Ground-state bootstrap of two planar rotors with gear-like coupling

The angles φⱼ have period 2π, and nⱼ = −i ∂/∂φⱼ has no cut-off. H = 2n₁² + n₂² + V, with
  V = 2 cos 3φ₁ − 6 cos(2φ₁ + φ₂) + 2 cos 3φ₂.
Bound the ground energy E₀ on both sides.

Bounds are rounded outwards (lower ones down, upper ones up). Gaps and growth factors come from the printed numbers.

The ground state is invariant under (φ₁, φ₂) → (−φ₁, −φ₂). For an angle θ, write i[H, θ] = 2κm with [θ, m] = i, and V′ = i[m, V]. The stationarity of m sin tθ is the recursion 2κt⟨m cos tθ m⟩ = ⟨V′ sin tθ⟩ − ½κt³⟨cos tθ⟩. For instance, at t = 1:
  θ = 3φ₁: κ = 18, m = (1/3)n₁, V′ = −2 sin 3φ₁ + 4 sin(2φ₁ + φ₂)
    ⟨m cos θ m⟩ = (−1 + 2⟨cos(φ₁ − φ₂)⟩ − 9⟨cos 3φ₁⟩ + ⟨cos 6φ₁⟩ − 2⟨cos(5φ₁ + φ₂)⟩)/36
  θ = 2φ₁ + φ₂: κ = 9, m = (4n₁ + n₂)/9, V′ = (−8 sin 3φ₁ + 18 sin(2φ₁ + φ₂) − 2 sin 3φ₂)/3
    ⟨m cos θ m⟩ = (18 − 8⟨cos(φ₁ − φ₂)⟩ − 27⟨cos(2φ₁ + φ₂)⟩ − 2⟨cos(2φ₁ − 2φ₂)⟩ + 8⟨cos(5φ₁ + φ₂)⟩ − 18⟨cos(4φ₁ + 2φ₂)⟩ + 2⟨cos(2φ₁ + 4φ₂)⟩)/108
  θ = 3φ₂: κ = 9, m = (1/3)n₂, V′ = 2 sin(2φ₁ + φ₂) − 2 sin 3φ₂
    ⟨m cos θ m⟩ = (−2 − 9⟨cos 3φ₂⟩ + 2⟨cos(2φ₁ − 2φ₂)⟩ − 2⟨cos(2φ₁ + 4φ₂)⟩ + 2⟨cos 6φ₂⟩)/36

For a real periodic F, H is the local energy ε = (H exp F)/exp F plus a positive form in the operators ∂ⱼ − ∂ⱼF. Take
  F = −0.08 cos 3φ₁ + 0.41 cos(2φ₁ + φ₂) − 0.17 cos 3φ₂
  ∂₁F = 0.24 sin 3φ₁ − 0.82 sin(2φ₁ + φ₂)
  ∂₂F = −0.41 sin(2φ₁ + φ₂) + 0.51 sin 3φ₂
  ε = −0.9441 + 0.3936 cos(φ₁ − φ₂) + 0.56 cos 3φ₁ − 2.31 cos(2φ₁ + φ₂) + 0.47 cos 3φ₂ + 0.2091 cos(2φ₁ − 2φ₂) + 0.0576 cos 6φ₁ − 0.3936 cos(5φ₁ + φ₂) + 0.75645 cos(4φ₁ + 2φ₂) − 0.2091 cos(2φ₁ + 4φ₂) + 0.13005 cos 6φ₂
A sum of squares proves ε ≥ −3.4, so E₀ ≥ −3.4. With more harmonics,
  F = −0.11 cos(φ₁ − φ₂) − 0.09 cos 3φ₁ + 0.54 cos(2φ₁ + φ₂) − 0.17 cos 3φ₂ + 0.01 cos(5φ₁ + φ₂) − 0.02 cos(4φ₁ + 2φ₂)
  ε = −1.54305 + 0.2616 cos(φ₁ − φ₂) + 0.0884 cos 3φ₁ − 0.978 cos(2φ₁ + φ₂) + 0.0789 cos(φ₁ + 2φ₂) + 0.47 cos 3φ₂ + 0.29355 cos(2φ₁ − 2φ₂) + 0.039 cos(4φ₁ − φ₂) + 0.0561 cos(φ₁ − 4φ₂) + 0.063 cos 6φ₁ − 0.06 cos(5φ₁ + φ₂) + 0.6021 cos(4φ₁ + 2φ₂) − 0.0132 cos(3φ₁ + 3φ₂) − 0.2754 cos(2φ₁ + 4φ₂) + 0.13005 cos 6φ₂ + 0.0051 cos(5φ₁ − 2φ₂) − 0.027 cos(8φ₁ + φ₂) + 0.1566 cos(7φ₁ + 2φ₂) − 0.1944 cos(6φ₁ + 3φ₂) − 0.0051 cos(5φ₁ + 4φ₂) + 0.0204 cos(4φ₁ + 5φ₂) + 0.00255 cos(10φ₁ + 2φ₂) − 0.0084 cos(9φ₁ + 3φ₂) + 0.0072 cos(8φ₁ + 4φ₂)
Now ε ≥ −2.98, so E₀ ≥ −2.98.

At level L, an operator O combines products of up to L of V's exponentials, and of up to L − 1 with one nⱼ. Every state has ⟨O†O⟩ ≥ 0, and the ground state is stationary and has ⟨O†[H, O]⟩ ≥ 0 too. The least and greatest ⟨H⟩ that they allow bound E₀, by exactly checked semidefinite duals. The gap is from the lower bound to the best trial energy, relative to the energy gained from V, −E₀ ≈ 2.11.

L | operators | lower, from ⟨O†O⟩ alone | lower | upper | gap | seconds
1 | 9 | −3.62 | −2.96 | none | 0.40 | 0.05
2 | 39 | −2.176 | −2.1185 | 1.75 | 0.0031 | 0.5
3 | 107 | −2.1145 | −2.11191345 | −0.50 | 4.8×10⁻⁷ | 13

Trial states give E₀ ≤ −1.34 (a product state) and E₀ ≤ −2.11191244 (all |nⱼ| ≤ 15). With constraints left out at level 2:

restriction | lower | distance from the best trial energy grows by
only multiples of one term's angle | −2.27 | ×24
⟨O†[H, O]⟩ ≥ 0 only at level 1, stationarity kept | −2.164 | ×7.9
no product of two exponentials | −2.41 | ×45
no new operator uses 3φ₁ | −2.26 | ×22
no new operator uses 3φ₂ | −2.178 | ×10

The constraints bound other means too. The last two columns are uncertified.

mean of | certified at level 2, with ⟨H⟩ ≤ the trial energy | an optimum of ⟨O†O⟩ ≥ 0 at level 1 | product state
cos(2φ₁ + φ₂) | [0.506, 0.537] | 0.62 | 0.43
cos 3φ₁ | [−0.196, −0.156] | −0.46 | −0.14
cos 3φ₂ | [−0.229, −0.195] | −0.41 | −0.35
n₁² | [0.657, 0.747] | 0.67 | 0.63
n₁n₂ | [0.246, 0.288] | 0.19 | 0 within 10⁻⁴
n₂² | [0.351, 0.431] | 0.51 | 0.97

Second-order perturbation theory gives −2.333, which is provably too low.